Can H₅⁴⁺ as an evenly spaced chain hold together at any size?

Nuclei 1–5, each of charge 1, are fixed on the z axis at 0, a, 2a, 3a and 4a. An electron in ℝ³, at distances r₁, …, r₅ from them, has H = −½Δ − 1/r₁ − … − 1/r₅ in atomic units. Does its ground energy E(a), plus the nuclear repulsion, ever fall below hydrogen's −0.5? If the charges are multiplied by t, below which t* does some size fall under the scaled atom's −0.5t²?

Bounds are rounded outwards (lower ones down, upper ones up), with coefficients of −1/a² rounded up and sizes after "up to" rounded down. The gap comes from the printed bounds.

The point group D∞h makes the sites within {1,5} and {2,4} equivalent. The repulsion is u/a with u = 4/1 + 3/2 + 2/3 + 1/4, which with exact distances is between 6.41 and 6.42. So H₅⁴⁺ can be bound only where B = a(−0.5 − E) exceeds u.

Large a. For any vector field F, ‖∇ψ + Fψ‖² ≥ 0 shows that E is above the least value of W = potential + ½div F − ½F². Take F radial, of size Z(1 − r²/(0.5a)²), within 0.5a of each nucleus Z, and zero elsewhere. There the other charges Z′, at distances xa, attract by at most Φ/a + Gr/a², with Φ = Σ Z′/x and G = Σ Z′/(x(x − 0.5)). So W ≥ −Z²/2 − Φ/a − Gr/a² + (Z²r²/2 − 2Zr)/(0.5a)². Minimizing over r leaves −Z²/2 − Φ/a − (2 + 0.25G/Z)²/(0.5a²). Outside, W is harmonic, and it jumps up on leaving a sphere, so it is no lower. With exact distances and Φ and G rounded up, E is above the least of these:
site 1: Φ = 1/1 + 1/2 + 1/3 + 1/4 ≈ 2.09 and G = 1/(1×0.5) + 1/(2×1.5) + 1/(3×2.5) + 1/(4×3.5) ≈ 2.54, giving −0.5 − 2.09/a − 13.9/a²;
site 2: Φ = 2/1 + 1/2 + 1/3 ≈ 2.84 and G = 2/(1×0.5) + 1/(2×1.5) + 1/(3×2.5) ≈ 4.47, giving −0.5 − 2.84/a − 19.5/a²;
site 3: Φ = 2/1 + 2/2 ≈ 3 and G = 2/(1×0.5) + 2/(2×1.5) ≈ 4.67, giving −0.5 − 3/a − 20.1/a².

Small a. E rises with a (Lieb–Simon) from the united atom's −12.5, so B ≤ u up to a = 6.41/12 ≥ 0.53. Birman–Schwinger floors carry that on. They keep 6 shells of Sturmians a site, and overstate the attraction by giving all later shells the next one's strength, 1/7:
E(0.53) ≥ −4.97 covers a ≤ 6.41/4.47, so up to 1.4.
E(1.4) ≥ −2.68 covers a ≤ 6.41/2.18, so up to 2.9.
E(2.9) ≥ −1.67 covers a ≤ 6.41/1.17, so up to 5.4.
E(5.4) ≥ −1.29 covers a ≤ 6.41/0.79, so up to 8.1.
From 8.1 on, the large-a formula gives B ≤ 5.5 ≤ 6.41. So no size of this H₅⁴⁺ is bound. With 1, 2, 3 and 4 shells the steps only get to 1.5, 2.8, 4.2 and 5.6. It takes 4 steps with 6 shells (0.1 s) and 4 steps with 8 shells (0.1 s).

Charges times t, at size a/t, have t² times the energy and t³ times the repulsion, so t* = sup B/u. (Below it the cluster beats one atom and bare nuclei, though it may still break up in other ways.) The floors below use 20 shells, or where starred Neumann bracketing with a sphere around each nucleus. Between rows E rises, and a²E lies above its chord, being a minimum of functions linear in a. That gives a ceiling on B throughout the stretch from the row before. The last column, from Gaussians, is uncertified.
a | E ≥ | B ≤ | B ≤, throughout | B ≈
0.5 | −5.124 | 2.32 | 2.57 | 2.31
1 | −3.334 | 2.84 | 2.84 | 2.83
1.5 | −2.532 | 3.05 | 3.05 | 3.05
2 | −2.071 | 3.15 | 3.15 | 3.14
2.5 | −1.770 | 3.18 | 3.18 | 3.17
3 | −1.559 | 3.18 | 3.19 | 3.17
4 | −1.284 | 3.14 | 3.20 | 3.12
5 | −1.119 | 3.10 | 3.15 | 3.07
6 | −1.013 | 3.08 | 3.11 | 3.03
8 | −0.8905 | 3.13 | 3.18 | 3.00
10 | −0.8237 | 3.24 | 3.26 | 3.00
12 | −0.7835 | 3.41 | 3.41 | 3.00
15 | −0.7493 | 3.74 | 3.75 | 3.00
20 | −0.6975* | 3.95 | 4.05 | 3.00
Beyond 20, the large-a formula gives B ≤ 4.01. At a = 2.5 a Sturmian trial function has E ≤ −1.765, so B reaches 3.16. The ceiling 4.05 comes from 15 ≤ a ≤ 20, where B is really about 3.00, so most of the slack there is in the floors. So 3.16/6.42 ≤ t* ≤ 4.05/6.41, or t* is in [0.492, 0.632], a gap of 28% of the lower end.